The hyperfine ground state of an organic triplet with 8 nuclei

A spin 1, S₁, has H = Σ A S₁·I (model values, MHz) with 1 × ¹H (I = 1/2, A = 12), 4 × ¹H (I = 1/2, A = 4), 1 × ¹⁴N (I = 1, A = −1) and 2 × ¹H (I = 1/2, A = −2). Bound the lowest energy E₀.

Bounds are rounded outwards (lower ones down, upper ones up), term by term in the sums for δ. Errors come from the printed bounds.

E₀ is at least the sum of the minima of H's parts, and for spins a ≤ b a dot product lies between −a(b+1) and ab. Nucleus by nucleus, E₀ ≥ −12×(1/2)×(1 + 1) − 4×4×(1/2)×(1 + 1) − 1×1×1 − 2×2×1×(1/2) = −31.

Call the groups' total spins S₂ to S₅. A star of bonds has no sign problem, so by Perron–Frobenius the ground state has each at its largest size, K = 1/2 for S₂, 4×1/2 = 2 for S₃, 1 for S₄ and 2×1/2 = 1 for S₅. Lieb–Mattis gives its total spin, S = |1/2 + 2 − 1 − 1 − 1| = 1/2. The collinear state gives E₀ ≤ −1×(12×1/2 + 4×2 + 1×1 + 2×1) = −17, and group by group E₀ ≥ −12×(1/2)×(1 + 1) − 4×1×(2 + 1) − 1×1×1 − 2×1×1 = −27.

Slice the couplings into nested layers, each with one coupling to a sum of spins S(…):
  8 S₁·S₂ ≥ −8×(1/2)×(1 + 1) = −8
  4 S₁·S(2,3) ≥ −4×1×(5/2 + 1) = −14
  −S₁·S₄ ≥ −1×1×1 = −1
  −2 S₁·S₅ ≥ −2×1×1 = −2
So E₀ ≥ −25.

The negative couplings give at least −3, and the positive ones can be treated another way. Split S₁ into 2 spins 1/2, and minimize each alone. For spin 1/2 and A > 0 the ground state has every group up and the central spin down, mixed with single flip-flops. Its energy is −ΣAK/2 − δ, where the secular equation reads δ = Σ A²K/(2ΣAK + 2δ − A). Here 2ΣAK = 28 and A²K = 12²×1/2 = 72, 4²×2 = 32. The right side falls with δ, so upper and lower bounds alternate, starting from half the largest A:
  δ ≤ 6 gives δ ≥ 72/28 + 32/36 ≥ 2.571 + 0.888 = 3.459
  δ ≥ 3.459 gives δ ≤ 72/22.918 + 32/30.918 ≤ 3.142 + 1.035 = 4.177
  δ ≤ 4.177 gives δ ≥ 72/24.354 + 32/32.354 ≥ 2.9563 + 0.989 = 3.9453
  δ ≥ 3.9453 gives δ ≤ 72/23.8906 + 32/31.8906 ≤ 3.0138 + 1.0035 = 4.0173
So E₀ ≥ −3 − 2×(28/4 + 4.0173) = −25.0346. That does not improve on the layers.

From above, couple spins of sizes a and b to c (a ⊗ b → c), step by step. In a coupled state Sᵢ acts as gᵢS(X) (projection theorem), with g = 1 at first. Joining X to Y adds the energy G times the product S(X)·S(Y), where G = Σ A gᵢgⱼ over the bonds between them:
  Align S(1,5) to 2: g = 1/2, inner bonds −2×1 = −2.
  S(1,5) with S₂, 2 ⊗ 1/2 → 3/2: product (3.75 − 6 − 0.75)/2 = −1.5, G = 12×(1/2) = 6, energy −9; g scales by (6 − 1.5)/3.75 = 6/5 and −1/5.
  S(1,2,5) with S₃, 3/2 ⊗ 2 → 1/2: product (0.75 − 3.75 − 6)/2 = −4.5, G = 4×(3/5) = 2.4, energy −10.8; g scales by (3.75 − 4.5)/0.75 = −1 and 2.
  S(1,2,3,5) with S₄, 1/2 ⊗ 1 → 1/2: product (0.75 − 0.75 − 2)/2 = −1, G = −1×(−3/5) = 0.6, energy −0.6.
So E₀ ≤ −2 − 9 − 10.8 − 0.6 = −22.4, with S = 1/2.

Diagonalizing 48 states certifies −23.409 ≤ E₀ ≤ −23.408 MHz. Measured from the upper end, and relative to the 6.408 that it gains below the collinear state, the errors are 118% for nuclei, 56% for groups, 25% for layers, 25% for δ and 16% for the coupled state. At total Sᶻ = 1/2, ⟨Sᶻ⟩ ≈ 0.235 for S₁, −0.109 for S₂, −0.598 for S₃, 0.581 for S₄ and 0.392 for S₅, which add up to it apart from rounding.